A quantum dot of 20 unit cubes in four layers

Layer 1:
· · · · ·
· · · · ·
· A · · ·
· · · · ·

Layer 2:
· · · · ·
· · · · ·
· B C D E
F G H I ·

Layer 3:
· · J · ·
· · K L ·
· M N O P
· · Q R ·

Layer 4:
· · · · ·
· · · · ·
· · · · ·
· · S T ·

Layers are stacked along z, with x to the right and y up the page. Bound the lowest eigenvalue λ of the continuum −∇² in the union of A to T, with ψ = 0 on its surface. Which shared faces matter most to the lower bound?

Bounds are rounded outwards (lower ones down, upper ones up). Gaps and losses come from the printed bounds.

Enlarging the dot lowers λ, so the enclosing 5×4×4 box gives λ ≥ π²(1/25 + 1/16 + 1/16) ≥ 1.628. The ball of the same volume 20, with a radius just under 1.6839, lies lower too (Faber–Krahn), so λ ≥ π²/1.6839² ≥ 3.480. Along a wall-to-wall chord of length ℓ, the kinetic energy is at least π²/ℓ² per unit probability. Summed over the axis-parallel chords through a point, 1/ℓ² is 1/16 + 1/16 + 1/4 = 3/8 in N; 1/16 + 1/9 + 1/4 = 61/144 in B, H, I, O and Q; 1/9 + 1/9 + 1/4 = 17/36 in R; 1/16 + 1/4 + 1/4 = 9/16 in C and D; 1/16 + 1/9 + 1 = 169/144 in M; 1/16 + 1/4 + 1 = 21/16 in E, G, K and P; and no less in A, F, J, L, S and T. So λ ≥ 3π²/8 ≥ 3.701.

A plane section, which costs at least its own lowest level (certified separately), can replace two of the chords. Each cube then pays for its section and for the chord normal to it.

normal | sections and their lower bounds | a cheapest cube | λ ≥
x | CHJKNQS, DILORT 4.47; ABGM 8.10; EP 12.33; F 19.73 | C: 4.47 + π²/16 | 5.08
y | ABCDEMNOP 3.04; FGHIQRST 3.47; KL 12.33; J 19.73 | N: 3.04 + π²/16 | 3.65
z | JKLMNOPQR 2.97; BCDEFGHI 3.43; ST 12.33; A 19.73 | M: 2.97 + π²/9 | 4.06

The inscribed 2×2×2 box CDHINOQR gives λ ≤ 3π²/4 ≤ 7.403. A better trial state mixes the normalized ground states of four boxes, each extended by zero: u₁ on CDHINOQR (2×2×2, level 7.403), u₂ on BCDEMNOP (4×1×2, level 12.96), u₃ on BCDGHI (3×2×1, level 13.44) and u₄ on KLNOQR (2×3×1, level 13.44). Where they overlap, (∫uᵢuⱼ, ∫∇uᵢ·∇uⱼ) is (0.509, 2.83) for u₁u₂; (0.486, 2.94) for u₁u₃ and u₁u₄; (0.321, 1.79) for u₂u₃; (0.364, 1.53) for u₂u₄. These are rounded to the safe side, and ψ = 10u₁ + 2u₂ + u₃ + u₄ has ∫ψ² ≥ 148.54 and ∫|∇ψ|² ≤ 1063.1, so λ ≤ 7.157.

Hersch's method gives each shared face its own number p, and adds p∫ψ² over that face to the energy on one side and −p∫ψ² on the other, which changes nothing in total. Each cube then separates into intervals with these Robin coefficients at their ends (∞ at walls), and λ is at least the lowest cube's level. The table gives each interval's two coefficients and its ground state, with rounded constants and coordinates measured within the cube, and adds up the exact levels, each rounded down.

cube | x ends: ground state | y | z | level ≥
A | (∞, ∞): sin(πx) | (∞, ∞): sin(πy) | (∞, −3.7): sinh(3.70z) | 9.86 + 9.86 − 13.66 = 6.06
B | (∞, −1.2): sinh(0.790x) | (1.1, ∞): sin(2.06(1−y)) | (3.7, 0.6): sin(1.55z + 0.40) | −0.63 + 4.24 + 2.38 = 5.99
C | (1.2, 0.1): cos(0.985x − 0.88) | (0.4, ∞): sin(1.79(1−y)) | (∞, −0.3): sin(1.35z) | 0.96 + 3.20 + 1.82 = 5.98
D | (−0.1, 2.4): sin(1.06(1−x) + 0.42) | (0.5, ∞): sin(1.84(1−y)) | (∞, −0.5): sin(1.17z) | 1.12 + 3.37 + 1.35 = 5.84
E | (−2.4, ∞): sinh(2.36(1−x)) | (∞, ∞): sin(πy) | (∞, −0.3): sin(1.35z) | −5.56 + 9.86 + 1.82 = 6.12
F | (∞, −3.7): sinh(3.70x) | (∞, ∞): sin(πy) | (∞, ∞): sin(πz) | −13.66 + 9.86 + 9.86 = 6.06
G | (3.7, −1.9): sinh(1.87x + 0.56) | (∞, −1.1): sinh(0.553y) | (∞, ∞): sin(πz) | −3.50 − 0.31 + 9.86 = 6.05
H | (1.9, 0.1): sin(1.12x + 0.53) | (∞, −0.4): sin(1.26y) | (∞, 0.3): sin(1.74z) | 1.26 + 1.59 + 3.03 = 5.88
I | (−0.1, ∞): sin(1.50(1−x)) | (∞, −0.5): sin(1.17y) | (∞, −0.1): sin(1.50z) | 2.26 + 1.35 + 2.26 = 5.87
J | (∞, ∞): sin(πx) | (−3.7, ∞): sinh(3.70(1−y)) | (∞, ∞): sin(πz) | 9.86 − 13.66 + 9.86 = 6.06
K | (∞, 0.1): sin(1.63x) | (−2.5, 3.7): sinh(2.49(1−y) + 0.82) | (∞, ∞): sin(πz) | 2.66 − 6.22 + 9.86 = 6.30
L | (−0.1, ∞): sin(1.50(1−x)) | (−2.5, ∞): sinh(2.46(1−y)) | (∞, ∞): sin(πz) | 2.26 − 6.08 + 9.86 = 6.04
M | (∞, −2.3): sinh(2.25x) | (∞, ∞): sin(πy) | (−0.6, ∞): sin(1.05(1−z)) | −5.06 + 9.86 + 1.10 = 5.90
N | (2.3, 0.1): sin(1.18x + 0.47) | (0.1, 2.5): sin(1.20(1−y) + 0.45) | (0.3, ∞): sin(1.74(1−z)) | 1.39 + 1.45 + 3.03 = 5.87
O | (−0.1, 2.6): sin(1.08(1−x) + 0.39) | (0, 2.5): cos(1.14y) | (0.5, ∞): sin(1.84(1−z)) | 1.17 + 1.30 + 3.37 = 5.84
P | (−2.6, ∞): sinh(2.57(1−x)) | (∞, ∞): sin(πy) | (0.3, ∞): sin(1.74(1−z)) | −6.61 + 9.86 + 3.03 = 6.28
Q | (∞, 0.2): sin(1.69x) | (∞, −0.1): sin(1.50y) | (−0.3, 2.5): sin(0.903(1−z) + 0.35) | 2.85 + 2.26 + 0.81 = 5.92
R | (−0.2, ∞): sin(1.43(1−x)) | (∞, 0): sin(πy/2) | (0.1, 2.5): sin(1.20(1−z) + 0.45) | 2.05 + 2.46 + 1.45 = 5.96
S | (∞, 0): sin(πx/2) | (∞, ∞): sin(πy) | (−2.5, ∞): sinh(2.46(1−z)) | 2.46 + 9.86 − 6.08 = 6.24
T | (0, ∞): cos(πx/2) | (∞, ∞): sin(πy) | (−2.5, ∞): sinh(2.46(1−z)) | 2.46 + 9.86 − 6.08 = 6.24

Hence λ ≥ 5.84, set by D and O, which beats the planes' 5.08. Subdividing tightens this. Each row below uses the optimal p on its grid for the lower bound, and Rayleigh–Ritz with piecewise triquadratic functions for the upper one. Graded parts grow as 1:3:5 from both ends.

parts per side | numbers p | functions | lower | upper | gap/upper | time
1 | 29 | 61 | 5.92 | 6.53 | 9.3% | 8 ms
2 equal | 356 | 835 | 6.07 | 6.41 | 5.3% | 40 ms
4 equal | 3344 | 8359 | 6.21 | 6.38 | 2.7% | 0.5 s
4 graded | 3344 | 8359 | 6.25 | 6.37 | 1.9% | 0.5 s
6 graded | 11844 | 30251 | 6.300 | 6.357 | 0.90% | 6.8 s

The undivided cubes give 5.927 with optimal p. Here one face at a time is held at p = 0, a plain Neumann cut, and the others are re-optimized.

face | size of its best p | λ ≥ | loss
K–N | 2.59 | 5.670 | 0.257
M–N | 2.32 | 5.699 | 0.228
L–O | 2.51 | 5.708 | 0.219
O–P | 2.66 | 5.717 | 0.210
R–T | 2.57 | 5.780 | 0.147
Q–S | 2.56 | 5.785 | 0.142
D–E | 2.45 | 5.798 | 0.129
G–H | 1.95 | 5.813 | 0.114
B–C | 1.21 | 5.833 | 0.094
D–O | 0.45 | 5.871 | 0.056
A–B | 3.72 | 5.877 | 0.050
D–I | 0.49 | 5.888 | 0.039
C–N | 0.28 | 5.898 | 0.029
B–G | 1.08 | 5.899 | 0.028

No other face costs more than the last row. The largest p, 3.72 at A–B (tied with two others), isn't the most needed: its two cubes hold 1.2% of the best trial state, and those of K–N hold 16%.